The ground-state spin of Fe₇ as a pair of butterflies sharing a wing tip

All 7 sites are Fe³⁺ (s = 5/2). H = Σ J Sᵢ·Sⱼ over 10 bonds (model values, cm⁻¹):
J = 50 on 1–3, 2–3, 5–7, 6–7
J = 30 on 1–4, 2–4, 4–5, 4–6
J = 20 on 1–2, 5–6
Without diagonalizing, which total spin from 1/2 to 35/2 has the least energy E(S)? M is the total Sᶻ.

Bounds are rounded outwards (lower ones down, upper ones up). Differences and the percentage come from the printed bounds.

Lieb–Mattis fails on the loop 1–2–3–1, with its 3 antiferromagnetic bonds. A best collinear state turns 3, 4, 7 down and frustrates 1–2, 5–6, for an energy −2250 + 2×250 = −1750 and |M| = 5/2.

S(A) sums the spins on the sites A, and a ⊗ b → c gives the sizes of two spins and of their sum. In a coupled state Sᵢ acts as gᵢS(A) (projection theorem), with g = 1 at first. Joining A to B adds the energy K times the product S(A)·S(B), where K = Σ J gᵢgⱼ over the bonds between them:
  Align S(1,2) to 5: g = 1/2, inner bonds 20×6.25 = 125.
  Align S(5,6) to 5: g = 1/2, inner bonds 20×6.25 = 125.
  S(1,2) with S₃, 5 ⊗ 5/2 → 5/2: product (8.75 − 30 − 8.75)/2 = −15, K = 2×50×(1/2) = 50, energy −750; g scales by (30 − 15)/8.75 = 12/7 and −5/7.
  S(5,6) with S₇, 5 ⊗ 5/2 → 5/2: product (8.75 − 30 − 8.75)/2 = −15, K = 2×50×(1/2) = 50, energy −750; g scales by (30 − 15)/8.75 = 12/7 and −5/7.
  S(1,2,3) with S(5,6,7), 5/2 ⊗ 5/2 → 5: product (30 − 8.75 − 8.75)/2 = 6.25, K = 0, energy 0; g scales by 1/2 and 1/2.
  S(1,2,3,5,6,7) with S₄, 5 ⊗ 5/2 → 5/2: product (8.75 − 30 − 8.75)/2 = −15, K = 4×30×(3/7) = 360/7, energy −5400/7.
So min E ≤ 2×125 − 2×750 − 5400/7 = −14150/7, with S = 5/2. A matrix-product state certifies E(5/2) ≤ −2041.1. Any sector with a lower bound above that is out.

Split H − 120M into solvable pieces, whose minima add up to a lower bound. M′ is a piece's own M:
  10 S(1,2,3)² − 60M′ is least at spin 5/2: 10×8.75 − 60×(5/2) = −62.5; likewise S(5,6,7)²
  30 S(1,2)·S(3,4) − 60M′ is least at 5 ⊗ 5 → 1: 30×(−29) − 60×1 = −930; likewise S(4,7)·S(5,6)
Bonds in several pieces get their full J: 30 + 20 = 50 on 1–3 (and bonds equivalent by symmetry). The pieces' fields total 2×60 = 120 on every site. Subtract the squares' s(s+1) terms, 525. The sum is −2×62.5 − 2×930 − 525 = −2510, so at M = S, E(S) ≥ −2510 + 120S. That reaches −2041.1 at S ≈ 3.91, and excludes S ≥ 9/2.

A moment bound minimizes ⟨H⟩ requiring only ⟨O†O⟩ ≥ 0 for spin polynomials O of a given degree (at degree 3, scalars and vectors on connected sites), and that S² acts as S(S+1) in the moments used. Optimality adds two facts about a sector's lowest state: ⟨[H, Sᵢ·Sⱼ×Sₖ]⟩ = 0, and ⟨[O, [H, O]]⟩ ≥ 0 for O = Σ c Sᵢ·Sⱼ. Certified bounds on E(S) (costs are for S = 5/2), with a dash where one wasn't run:
S | multiplets | degree 1 (7 moments, <0.1 s) ≥ | degree 2 (61, <0.1 s) ≥ | + optimality (61, <0.1 s) ≥ | + degree 3 (182, 0.2 s) ≥ | trial ≤
1/2 | 1050 | −2180.6 | −1835.9 | – | – | –
3/2 | 1974 | −2324.0 | −1944.2 | −1944.0 | −1943.2 | −1937.2
5/2 | 2666 | −2450.1 | −2041.9 | −2041.8 | −2041.2 | −2041.1
7/2 | 3060 | −2357.6 | −1948.4 | −1947.3 | −1942.8 | −1942.3
9/2 | 3150 | −2238.7 | −1825.3 | – | – | –
The spins not listed are already excluded.

Degree 1 removes none; degree 2 removes S = 1/2, 3/2 and 7/2. E(5/2) is enclosed to 0.1 cm⁻¹ (0.0049% of 2041.1). So the ground state has S = 5/2, as the collinear state suggests. The lowest level of another spin lies between −1943.2 + 2041.1 = 97.9 and −1942.3 + 2041.2 = 98.9 cm⁻¹ higher.

Uncertified mean ⟨Sᶻᵢ⟩ at M = S = 5/2 in the last relaxation (trial state in brackets): 1.91 (1.91) on {1,2,5,6}, −1.68 (−1.68) on {3,7}, −1.79 (−1.79) on {4}. Over all sites they add up to M, apart from rounding.